Which solvable potential comes closest to the isochrone potential?

In the continuum in three dimensions, H = −½∇² + V(r) (ħ = 1, unit mass), with V(r) = −100/(1 + √(1 + r²)). With n radial nodes, bound the levels (n = 0, ℓ = 0), (n = 0, ℓ = 2), (n = 1, ℓ = 1) and (n = 2, ℓ = 0) by pointwise comparison with solvable potentials. Errors, in brackets, are relative to the binding energy.

Bounds are rounded outwards (lower ones down, upper ones up). Errors and the gap come from the printed numbers.

Let U be V plus the centrifugal term. If U − W ≥ c everywhere, min–max puts each level above c plus W's level, and U − W ≤ c puts it below. Each c is proved in interval arithmetic, for rounded parameters. Only some of the forms tried are listed. On each side the last is the best, leaving aside any that barely improves on a simpler one. Errors are measured from the middle of the node count's interval.

For n = 0, ℓ = 0, U = −100/(1 + √(1 + r²)), and a validated node count gives −43.3152 < E < −43.3151.
- The Coulomb form, W = ½[s(s − 1)/r² − b/r], has the level ½[−b²/(2n + 2s)²]. With s = 1 and b = 4.27: W = −2.135/r and U − W ≥ −42.97, tightest at r ≈ 0.47. Adding ½[−(4.27/2)²] ≈ −2.28 gives E ≥ −45.3 (4.6%).
- The Pöschl–Teller form, W = ½[α²s(s − 1)/sinh²(αr) − α²b(b + 1) sech²(αr)], has the level ½[−α²(b − s − 2n)²] if b > s + 2n. With α = 0.78, s = 1 and b = 7.64: W = −20.08012032 sech²(0.78r) and U − W ≥ −29.9285, tightest at r ≈ 0.81. Adding ½[−(0.78·6.64)²] ≈ −13.4121 gives E ≥ −43.341 (0.060%).
- From below, the search found no gain from moving s away from 1 in the Coulomb form.
- The oscillator form, W = ½[s(s − 1)/r² + b²r²], has the level ½[b(4n + 2s + 1)]. With s = 1 and b = 4.29: W = 9.20205r² and U − W ≤ −49.476, tightest at r ≈ 0.59. Adding ½[4.29·3] ≈ 6.435 gives E ≤ −43.04 (0.64%).
- Pöschl–Teller, with α = 0.45, s = 1 and b = 21.7: W = −49.8747375 sech²(0.45r) and U − W ≤ 0.245, tightest at r ≈ 0.59. Adding ½[−(0.45·20.7)²] ≈ −43.3846 gives E ≤ −43.13 (0.43%).
- From above, the search found no gain from moving s away from 1 in the oscillator form.
The gap is 0.49%. This is how far the two best curves lie from U:
r | 0.15 | 0.31 | 0.54 | 0.82 | 1.1
probability inside r | 2% | 15% | 50% | 85% | 97%
Pöschl–Teller, below | 0.014 | 0.026 | 0.023 | 0.00006 | 0.088
Pöschl–Teller, above | 0.319 | 0.182 | 0.009 | 0.196 | 1.056

For n = 0, ℓ = 2, U = −100/(1 + √(1 + r²)) + 3/r², and a validated node count gives −35.7763 < E < −35.7762.
- Coulomb, with s = 3 and b = 20: W = 3/r² − 10/r and U − W ≥ −31.53, tightest at r ≈ 0.90. Adding ½[−(20/6)²] ≈ −5.56 gives E ≥ −37.1 (3.7%).
- Pöschl–Teller, with α = 0.66, s = 2.96 and b = 9.9: W = 1.26358848/sinh²(0.66r) − 23.502798 sech²(0.66r) and U − W ≥ −25.3112, tightest at r ≈ 0.61 and 1.3. Adding ½[−(0.66·6.94)²] ≈ −10.4900 gives E ≥ −35.802 (0.072%).
- Oscillator, with s = 3 and b = 3.49: W = 3/r² + 6.09005r² and U − W ≤ −47.511, tightest at r ≈ 1.0. Adding ½[3.49·7] ≈ 12.215 gives E ≤ −35.29 (1.4%).
- Pöschl–Teller, with α = 0.39, s = 3 and b = 24.8: W = 0.4563/sinh²(0.39r) − 48.659832 sech²(0.39r) and U − W ≤ 0.676, tightest at r ≈ 1.0. Adding ½[−(0.39·21.8)²] ≈ −36.142 gives E ≤ −35.46 (0.88%).
- The trigonometric Rosen–Morse form, W = ½[s(s − 1)α²/sin²(αr) − bα cot(αr)], has the level ½[−b²/(2n + 2s)² + α²(n + s)²] inside a wall at π/α. With α = 0.96, s = 4.05 and b = 25.2: W = 5.692032/sin²(0.96r) − 12.096 cot(0.96r) and U − W ≤ −38.377, tightest at r ≈ 0.64 and 1.3. Adding ½[3.888² − (25.2/8.1)²] ≈ 2.719 gives E ≤ −35.65 (0.35%).

For n = 1, ℓ = 1, U = −100/(1 + √(1 + r²)) + 1/r², and a validated node count gives −33.1987 < E < −33.1986.
- Coulomb, with s = 2 and b = 20: W = 1/r² − 10/r and U − W ≥ −31.53, tightest at r ≈ 0.90. Adding ½[−(20/6)²] ≈ −5.56 gives E ≥ −37.1 (12%).
- Pöschl–Teller, with α = 0.65, s = 1.98 and b = 10.3: W = 0.4099095/sinh²(0.65r) − 24.5873875 sech²(0.65r) and U − W ≥ −24.8291, tightest at r ≈ 0.39 and 1.5. Adding ½[−(0.65·6.32)²] ≈ −8.4378 gives E ≥ −33.267 (0.21%).
- Oscillator, with s = 2 and b = 3.11: W = 1/r² + 4.83605r² and U − W ≤ −45.99, tightest at r ≈ 1.2. Adding ½[3.11·9] ≈ 14.00 gives E ≤ −31.9 (3.9%).
- Pöschl–Teller, with α = 0.37, s = 2 and b = 25.8: W = 0.1369/sinh²(0.37r) − 47.329068 sech²(0.37r) and U − W ≤ 0.122, tightest at r ≈ 1.2. Adding ½[−(0.37·21.8)²] ≈ −32.530 gives E ≤ −32.40 (2.4%).
- Trigonometric Rosen–Morse, with α = 1, s = 3.02 and b = 20.6: W = 3.0502/sin²(r) − 10.3 cot(r) and U − W ≤ −37.556, tightest at r ≈ 0.45 and 1.5. Adding ½[4.02² − (20.6/8.04)²] ≈ 4.798 gives E ≤ −32.75 (1.4%).

For n = 2, ℓ = 0, U = −100/(1 + √(1 + r²)), and a validated node count gives −30.770 < E < −30.769.
- Coulomb, with s = 1 and b = 19.8: W = −9.9/r and U − W ≥ −31.64, tightest at r ≈ 0.90. Adding ½[−(19.8/6)²] ≈ −5.45 gives E ≥ −37.1 (21%).
- Pöschl–Teller, with α = 0.62, s = 0.98 and b = 11.2: W = −0.00376712/sinh²(0.62r) − 26.262208 sech²(0.62r) and U − W ≥ −23.498, tightest at r ≈ 1.7. Adding ½[−(0.62·6.22)²] ≈ −7.436 gives E ≥ −30.94 (0.55%).
- Oscillator, with s = 1 and b = 2.79: W = 3.89205r² and U − W ≤ −44.38, tightest at r ≈ 1.4. Adding ½[2.79·11] ≈ 15.35 gives E ≤ −29.0 (5.8%).
- Trigonometric Rosen–Morse, with α = 1, s = 2.14 and b = 16.7: W = 1.2198/sin²(r) − 8.35 cot(r) and U − W ≤ −35.89, tightest at r ≈ 0.31 and 1.8. Adding ½[4.14² − (16.7/8.28)²] ≈ 6.54 gives E ≤ −29.3 (4.8%).
- Pöschl–Teller, with α = 0.35, s = 1 and b = 27: W = −46.305 sech²(0.35r) and U − W ≤ 0.03, tightest at r ≈ 1.3 and ∞. Adding ½[−(0.35·22)²] ≈ −29.65 gives E ≤ −29.6 (3.8%).

By these comparisons, the step from (n = 0, ℓ = 2) up to (n = 1, ℓ = 1) is between 2.38 and 3.06, which proves their order.